The third ⁴S level of Ar¹⁵⁺, by projecting the repulsion

Ar¹⁵⁺ has three electrons around a clamped point nucleus of charge Z = 18. In the continuum, H = Σᵢ(pᵢ²/2 − 18/rᵢ) + Σᵢ<ⱼ 1/rᵢⱼ hartree. The sector ⁴S has spin 3/2, L = 0 and even parity, with multiplets at E₁ ≤ E₂ ≤ …. Enclose E₃.

Bounds and ranges are rounded outwards (lower ends down, upper ends up), with the blocks' levels rounded down. The shares kept and each step's gap come from the printed numbers.

Without repulsion the orbitals lie at −162/n², and ⁴S begins with 1s2s3s and 1s2p3p at −220.5; 1s2s4s and 1s2p4p at −212.625. So E₃ ≥ −212.625. As Z → ∞ the third level becomes 97.4% 1s2s4s and 2.6% 1s2p4p. The hydrogenic Slater integrals of 1s2s4s, in units of Z, are F⁰ = 17/81, G⁰ = 16/729 for 1s2s; F⁰ = 22513/390625, G⁰ = 22848/9765625 for 1s4s; F⁰ = 4043/78732, G⁰ = 424/177147 for 2s4s.

For a projector P on pair functions, Cauchy–Schwarz gives 1/r₁₂ ≥ P(P r₁₂ P)⁻¹P (Bazley). With a single function this replaces ⟨1/r₁₂⟩ by 1/⟨r₁₂⟩. At Z = 18 the three pairs of 1s2s4s ⁴S are:
pair | number | ⟨1/r₁₂⟩ | ⟨r₁₂⟩ | share kept
1s2s ³S | 1 | F⁰ − G⁰ = 3.383 | 0.3479 | 85%
1s4s ³S | 1 | F⁰ − G⁰ = 0.9953 | 1.337 | 75%
2s4s ³S | 1 | F⁰ − G⁰ = 0.8812 | 1.378 | 82%
Summed over pairs, that keeps 4.35 of a repulsion of 5.26. With 1s2p4p mixed in, the first-order repulsion is 0.29087Z = 5.24.

Let P cover all pairs from 1s–4s, 2p–4p, so that an electron outside this set feels no repulsion. Lower all omitted orbitals of each l to the first of them, written for instance ≥5s (Fox). This comparison Hamiltonian splits into blocks. The inner block, with all three in the set, has 16 states, starting at −214.8336, −213.8956 and −208.0451. The others have infinitely degenerate levels. Here are the lowest few, one for each symmetry of the core, which is named by its largest component:
1s2s ³S + ≥5s: −199.4861 − 162/25 ≥ −205.9661
1s2p ³P° + ≥5p: −198.9541 − 162/25 ≥ −205.4341
1s + ≥3d, ≥3d: −162.0000 − 162/9 − 162/9 ≥ −198.0000
No such block undercuts −208.0451, so E₃ ≥ −208.0451.

Next we add hydrogenic shells or compact orbitals r^(l+j) exp(−14.4r), j = 0, 1, …, whose one-electron levels are also replaced by lower bounds. Compact (1,1) means one s and one p in all. At each step E₃ lies above the lesser of the two block columns, and below full CI in the same orbitals, all verified in interval arithmetic. Gaps are relative to 5.1187, the best CI energy's rise above −212.625, and times leave out the integrals and the other moves.
step | added | states | inner block's third level | lowest other block | CI | gap | seconds | other moves tried, and their gaps
1 | 1s–4s, 2p–4p | 16 | −208.0451 | ³S + ≥5s at −205.9661 | −207.3399 | 14% | 0.04 | –
2 | compact (1,1) | 40 | −207.7331 | ³S + ≥5s at −205.7113 | −207.3572 | 7.3% | 0.02 | 5s, 5p: 10%
3 | 5s, 5p | 80 | −207.6652 | ³S + ≥6s at −203.7277 | −207.4533 | 4.1% | 0.02 | compact (2,2,1): 4.6%
4 | compact (2,2,1) | 155 | −207.5787 | ³S + ≥6s at −203.6874 | −207.4749 | 2.0% | 0.04 | 6s, 6p: 3.4%
5 | compact (3,3,2,1) | 288 | −207.5442 | ³S + ≥6s at −203.6772 | −207.4880 | 1.1% | 0.1 | 6s, 6p: 1.5%; 3d: 2.0%
6 | compact (5,4,3,2) | 576 | −207.5211 | ³S + ≥6s at −203.6726 | −207.5011 | 0.39% | 0.1 | 6s, 6p: 0.78%; 3d: 1.1%
7 | compact (7,6,5,4,3) | 1637 | −207.5123 | ³S + ≥6s at −203.6687 | −207.5052 | 0.14% | 0.2 | 6s: 0.29%
8 | 6s | 1767 | −207.5118 | ³P° + ≥6p at −203.0184 | −207.5060 | 0.11% | 0.3 | –
9 | 7s | 1909 | −207.5116 | ³P° + ≥6p at −203.0184 | −207.5062 | 0.11% | 0.3 | –
10 | 8s | 2064 | −207.5116 | ³P° + ≥6p at −203.0184 | −207.5063 | 0.10% | 0.3 | –
Thus −207.5116 ≤ E₃ ≤ −207.5063, from step 10.

These diagnostics are uncertified, and use unrounded values. The last CI state's repulsion of 5.00 comes mainly from the pair symmetries below. The fourth column is the share that the projection misses in each step's own CI state. The last is how far the third inner level, whichever state that then is, falls if this symmetry's repulsion is dropped.
symmetry | pairs | repulsion | missed at steps 1–10 | fall
³S | 2.95 | 4.88 | 13%, 3.7%, 2.1%, 0.78%, 0.41%, 0.21%, 0.095%, 0.094%, 0.094%, 0.094% | 5.11
³P° | 0.05 | 0.119 | 14%, 3.7%, 3.3%, 1.2%, 0.61%, 0.37%, 0.18%, 0.18%, 0.18%, 0.18% | 4.16
In all 0.0048 is missed, 96% of it in ³S pairs, against a last gap of 0.0053. Traces aside, the CI state (in brackets, the inner block's) has 2.951 (2.951) s and 0.049 (0.049) p electrons, and in unscreened orbitals it includes 93.7% (93.7%) 1s2s4s, 2.4% (2.4%) 1s2p4p, 2.4% (2.4%) 1s2s5s and 0.78% (0.77%) 1s2s3s.

The ⁴S continuum starts at the lowest ³S level of Ar¹⁶⁺, which a separate calculation puts in [−199.1651, −199.1649]. So E₃ is bound by 8.3412 to 8.3467 hartree (226.97 to 227.13 eV). Step 10's other eigenvalues put E₁ in [−214.2767, −214.2711] and E₂ in [−213.1115, −213.0971]. With the inner block's next level in place of its third, the lower bound on E₄ first clears −207.5063 at step 1, with −207.3860, and reaches −206.6766 at step 7, which proves E₄ − E₃ ≥ 0.8297.

Beyond first order, Δ = E₃ + (21/32)Z² − 0.29087Z lies in [−0.1223, −0.1169]. Projection and CI at other charges give:
Si¹¹⁺, Z = 14 (1s–8s, 2p–5p + 25 compact): E₃ in [−124.6740, −124.6700], Δ in [−0.1212, −0.1171]
Fe²³⁺, Z = 26 (1s–7s, 2p–5p + 25 compact): E₃ in [−436.1870, −436.1790], Δ in [−0.1247, −0.1166]